Deep tunnelling of CD₃ in chlorodifluoro(methyl)silane

The CD₃ group of chlorodifluoro(methyl)silane (SMILES C[Si](F)(F)Cl) turns about its C–Si bond. In cm⁻¹, on 2π-periodic functions,

H = −2.71 d²/dφ² + V, V = 486(1 − cos 3φ)/2 + (1 − cos 6φ)/2.

V was fitted to MP2/def2-TZVP energies along a relaxed scan, and F = 2.71 comes from the reduced moment of inertia; the rounded numbers define H.

The ground state, of energy E₀, has period 2π/3. The lowest level whose state gains a phase exp(2πi/3) over that angle lies higher by δ. Bound δ without subtracting two energies. All claims are about this model, not about experiment.

Bounds on E₀, δ and the integrals M and R are rounded outwards (lower ones down, upper ones up), but the tabulated q± and ψ± to the nearest. Ratios, percentages and bounds on δ come from the printed numbers.

Put θ = 3φ, let ψ be the ground state, and write M = ∫ψ² dθ and R = ∫ψ⁻² dθ over one period. Write the other state as fψ, with f(θ + 2π) = exp(2πi/3)f(θ). Then δ = min 24.39∫ψ²|f′|²/∫ψ²|f|². Over any period f changes by √3|f|, so by Cauchy–Schwarz 3|f|² ≤ R∫ψ²|f′|², and δ ≥ 73.17/(MR). Since 4·1 < 486, V rises all the way from θ = 0 to π, and ψ falls. Now try f = 1 + (exp(2πi/3) − 1)t, with t(θ) = R⁻¹∫₀^θ ψ⁻². It has |f|² = 1 − 3t(1 − t), and ψ²t ≤ θ/R up to π, so ∫ψ²|f|² ≥ M − 3π²/R and δ ≤ 73.17/(MR − 3π²).

A rough E₀ is enough. With c = cos θ, exp(2.1c) has local energy 136.4401 − 191.781c + 106.5599c² ≥ 50.1, which is Barta's lower bound. The state cos^8(θ/2) has ⟨c⟩ = 8/9 and energy 24.39·8²/60 + 486/18 + 17/(9·10) ≈ 26.02 + 27.00 + 0.19. So 50.1 ≤ E₀ ≤ 53.3.

Start at the barrier top with ψ = 1, ψ′ = 0, and follow ψ″ = qψ, q = (V − E₀)/24.39, into the well. By Sturm's comparison a larger q makes ψ larger. On 6 steps of 30°, use q₊ = (max V − 50.1)/24.39 or q₋ = (min V − 53.3)/24.39, with values of ψ± at each step's end:

θ | V | q₋ | q₊ | ψ₋ | ψ₊
180° to 150° | 486.0 to 453.7 | 16.42 | 17.87 | 4.23 | 4.63
150° to 120° | 453.7 to 365.3 | 12.79 | 16.55 | 28.9 | 39.2
120° to 90° | 365.3 to 244.0 | 7.819 | 12.92 | 142 | 274
90° to 60° | 244.0 to 122.3 | 2.827 | 7.950 | 438 | 1360
60° to 30° | 122.3 to 32.8 | −0.8403 | 2.958 | 794 | 4270
30° to 0° | 32.8 to 0.0 | −2.185 | −0.7091 | held | 7890

The first entries are cosh(4.052π/6) and cosh(4.228π/6). ψ₋ is held constant from the step on which it would turn down, since the true ψ keeps rising. Integrating exactly, M ≤ 2∫ψ₊² ≤ 4.98×10⁷ and R ≤ 2∫ψ₋⁻² ≤ 0.495, which already proves δ ≥ 2.96×10⁻⁶ cm⁻¹. The table refines the steps, and its starred rows use 53.054 ≤ E₀ ≤ 53.055, from 11 plane waves and a Schur complement.

steps | M | R | δ | upper/lower | time
6 | [1170000, 4.98×10⁷] | [0.473, 0.495] | [2.96×10⁻⁶, 0.000133] | 45 | 1 ms
20 | [4850000, 1.61×10⁷] | [0.4741, 0.4788] | [9.49×10⁻⁶, 3.19×10⁻⁵] | 3.4 | 2 ms
100 | [7530000, 1.06×10⁷] | [0.4747, 0.4771] | [1.44×10⁻⁵, 2.05×10⁻⁵] | 1.42 | 7 ms
500 | [8210000, 9730000] | [0.4749, 0.4769] | [1.57×10⁻⁵, 1.88×10⁻⁵] | 1.20 | 40 ms
2500 | [8350000, 9570000] | [0.4749, 0.4768] | [1.60×10⁻⁵, 1.85×10⁻⁵] | 1.16 | 200 ms
2500* | [8439000, 8513000] | [0.476606, 0.476628] | [1.803×10⁻⁵, 1.820×10⁻⁵] | 1.0094 | 100 ms
20000* | [8471100, 8480600] | [0.4766156, 0.4766188] | [1.8102×10⁻⁵, 1.8123×10⁻⁵] | 1.0012 | 1.3 s

At 2500 steps the rough E₀ accounts for 94% of ln(upper/lower). In the end E₀ is known to 0.001 cm⁻¹ and δ to 2.1×10⁻⁸, or 0.12% of itself; subtraction would need both levels to 10 digits (uncertified, it gives 1.8112×10⁻⁵). Half a tunnelling period of the CD₃ group in chlorodifluoro(methyl)silane is about 9.2×10⁻⁷ s. Mathieu's deep-well formula 146.34·√(2/π)·s^(3/4)·exp(−4√s), with s = 486/24.39 ≈ 19.9262 and the term 1(1 − cos 6φ)/2 ignored, gives 1.94×10⁻⁵, or 1.07 times the lower bound.

Gaps and ratios use the printed bounds unless stated. Intermediate decimals and uncertified values are each rounded from full precision. The final bounds are the row with 20000 steps, and the worked staircase is the first row.